Second-order bounds on the dipole moment μ_z of methyl nitrite

Methyl nitrite, CH₃NO₂, has the SMILES CON=O, whose order numbers its heavy atoms. The conformer taken has these (x, y, z) in Å and their images under x → −x: C1 (0, 0, −0.85), O2 (0, −0.63, 0.44), N3 (0, 0.37, 1.45), O4 (0, −0.13, 2.52), H on C1 (0.90, 0.61, −0.99), H on C1 (0, −0.82, −1.57). Ĥ is the Coulomb Hamiltonian of 8 electrons (24 more are frozen) in 8 orbitals: 11a′² 12a′² 3a″² 13a′² of Hartree–Fock (RHF) in cc-pVDZ, and the span of their 4 most occupied MP2 natural virtuals. Its rounded integrals define a finite-basis problem, not the continuum one. Energies are in Eh, with totals counted from E(RHF) = −243.681 Eh. The Fock levels are 11a′ −0.594 (34% on C1), 12a′ −0.561 (32% on O2), 3a″ −0.473 (58% on O2), 13a′ −0.441 (42% on O4), 4a″ 0.469, 14a′ 0.522 (54% on N3), 15a′ 0.635 (50% on H) and 16a′ 0.811. Percentages are uncertified weights of orbitals on atoms (all H together) and, below, of vectors in excitations i → a of the RHF determinant (only the largest are listed).

ψ is the lowest of 924 ¹A′ states (in Cs), and A is the dipole moment μ_z, Σqz over all charges q, about the centre of nuclear charge (in D). Operators are projected on these states. Enclose ⟨A⟩ in ψ with a width quadratic in the error of the trial states φ: the normalized Møller–Plesset wavefunctions through a given order. A sharp floor under the second level may be used. Bounds are rounded outwards. Widths are taken from the printed bounds; other table entries, intermediate steps and diagnostics use unrounded values.

As exceptions, shares of the width and ratios quoted in the text come from the printed numbers. The bound s on the sine of φ's angle to ψ is rounded up.

The one-electron matrix of A has the rounded eigenvalues −6.01, −2.5, −1.04, 0.81, 2.34, 3.74, 7.15, 10.31, and the frozen electrons add −14.75. Filling the unrounded ones from either end with 4 pairs gives A₋ = −32.3 ≤ A ≤ A₊ = 32.4. The second ¹A′ level (55% 13a′ → 14a′), rounded down, is β = 0.511. A verified Cholesky factorization of Ĥ − β plus a rank-one term proves that only ψ lies below it (this step needs the whole matrix, and is not timed below). Let E and a be the means in φ, r = (Ĥ − E)φ, σ = ‖r‖ and f = (A − a)φ. By Temple and Eckart, the sine of φ's angle to ψ is at most s = σ/√(σ² + (β − E)²).

For x ⊥ φ, subtracting [Ĥ, |x⟩⟨φ| − |φ⟩⟨x|] from A leaves ⟨A⟩ unchanged since ψ is an eigenstate (the hypervirial theorem). In φ, the mean becomes a′ = a − 2⟨r, x⟩ and the spread ρ = ‖f − Kx‖, where K is Ĥ − E projected off φ. Splitting ψ along and across φ then puts ⟨A⟩ between a′ ∓ 2sρ + s²(A∓ − a′ ∓ 2σ‖x‖), and solving Kx ≈ f removes the term linear in s.

Order 3 has E = −0.0556 and σ = 0.01090, so s = 0.01090/√(0.01090² + 0.5666²) ≈ 0.0193. It has a = −2.4966, ‖f‖ = 4.592 and ⟨r, f⟩ = −0.00449. On f, K has mean 0.80025 and root mean square 0.82394, so the best multiple is x = (0.80025/0.82394²) f = 1.18 f, with ρ = 4.592×√(1 − (0.80025/0.82394)²) ≈ 1.09. With x minimizing ρ among m vectors f, Kf, …:
m | ms | ρ | ‖x‖ | a′ | 2sρ | lower | upper
0 | – | 4.59 | 0 | −2.4966 | 0.177 | −2.69 | −2.30
1 | 3 | 1.09 | 5.41 | −2.4860 | 0.0420 | −2.54 | −2.43
2 | 9 | 0.389 | 5.87 | −2.4839 | 0.0150 | −2.510 | −2.455
4 | 15 | 0.124 | 5.98 | −2.4815 | 0.00477 | −2.498 | −2.463
8 | 22 | 0.0126 | 6.00 | −2.4804 | 0.000483 | −2.493 | −2.467
16 | 32 | 6.45×10⁻⁵ | 6.00 | −2.4804 | 2.48×10⁻⁶ | −2.492 | −2.467

At m = 8 the bounds are −2.4804 − 0.000483 − 0.000370×(29.82 + 0.13) and −2.4804 + 0.000483 + 0.000370×(34.88 + 0.13). The two terms in ρ are then 3.7% of the width, against 91% at m = 0. The last x is 56% 13a′ → 14a′, 11% 3a″ → 4a″ and 10% 12a′ → 15a′, and its largest contributions to a′ − a are 0.024 (13a′ → 14a′) and −0.0065 (3a″ → 4a″).

Diagonalization gives −2.48040, from which these errors are counted. Each row uses the first m within 15% of its best width, and the last column divides its width by 0.0889, the distance from RHF's −2.5693 to the uncertified true −2.4804 (A₋ or A₊ marks a bound no better than that):
φ | dimension | σ | s | error of a | of the last a′ | width at m = 0 | m used | lower | upper | relative width
RHF | 1 | 0.323 | 0.535 | −0.089 | 0.016 | 30 | 2 | −13 | 10 | 260
order 1 | 87 | 0.0916 | 0.161 | −0.088 | −0.00021 | 4.8 | 4 | −3.4 | −1.5 | 21
order 2 | 625 | 0.0286 | 0.0505 | −0.027 | 0.00023 | 1.2 | 8 | −2.56 | −2.38 | 2.0
order 3 | 913 | 0.0109 | 0.0193 | −0.016 | 3.3×10⁻⁵ | 0.39 | 8 | −2.493 | −2.467 | 0.29
order 4 | 924 | 0.00442 | 0.00781 | −0.0058 | 7.0×10⁻⁶ | 0.15 | 8 | −2.4825 | −2.4781 | 0.049
order 6 | 924 | 0.000750 | 0.00133 | −0.00087 | 1.4×10⁻⁷ | 0.025 | 16 | −2.48046 | −2.48034 | 0.0013

From order 1 to order 6, s falls 120-fold, the plain width 190-fold and the corrected one 16000-fold. The RHF value, −2.569262, is first excluded by order 2, and order 6 proves that correlation in this space raises ⟨A⟩ by 0.08880 to 0.08893 D. ⟨A⟩ is negative, as order 1 is the first to prove. Of the uncertified shift, 0.0889, changes of occupation (chiefly 3a″ −0.019, 13a′ −0.022, 4a″ +0.019, 14a′ +0.022 and 16a′ +0.012) supply 0.0096. The other 0.0793 is off-diagonal, A_pq times the density matrix, with its largest terms from 13a′–14a′ (2×2.39×0.0387 ≈ 0.18) and 3a″–4a″ (2×1.35×(−0.0347) ≈ −0.094).

Changing O2–N3 from 1.42 Å (moving its two sides rigidly), with new orbitals, order 6 gives:
O2–N3 | RHF | range | s | m | ρ | a′ | lower | upper
1.20 Å | −3.964 | [−42.7, 29.8] | 0.0013 | 16 | 8.2×10⁻⁵ | −4.12008 | −4.12015 | −4.12002
1.70 Å | −1.118 | [−30.3, 29.1] | 0.0032 | 16 | 0.00027 | −0.91440 | −0.91470 | −0.91410
1.90 Å | −0.246 | [−30.5, 27.9] | 0.0068 | 16 | 0.00075 | −0.4780 | −0.4794 | −0.4766
2.30 Å | 1.015 | [−31, 28.1] | 0.024 | 16 | 0.0046 | −0.868 | −0.885 | −0.852

So ⟨A⟩ is higher at 1.90 Å than at any other value shown.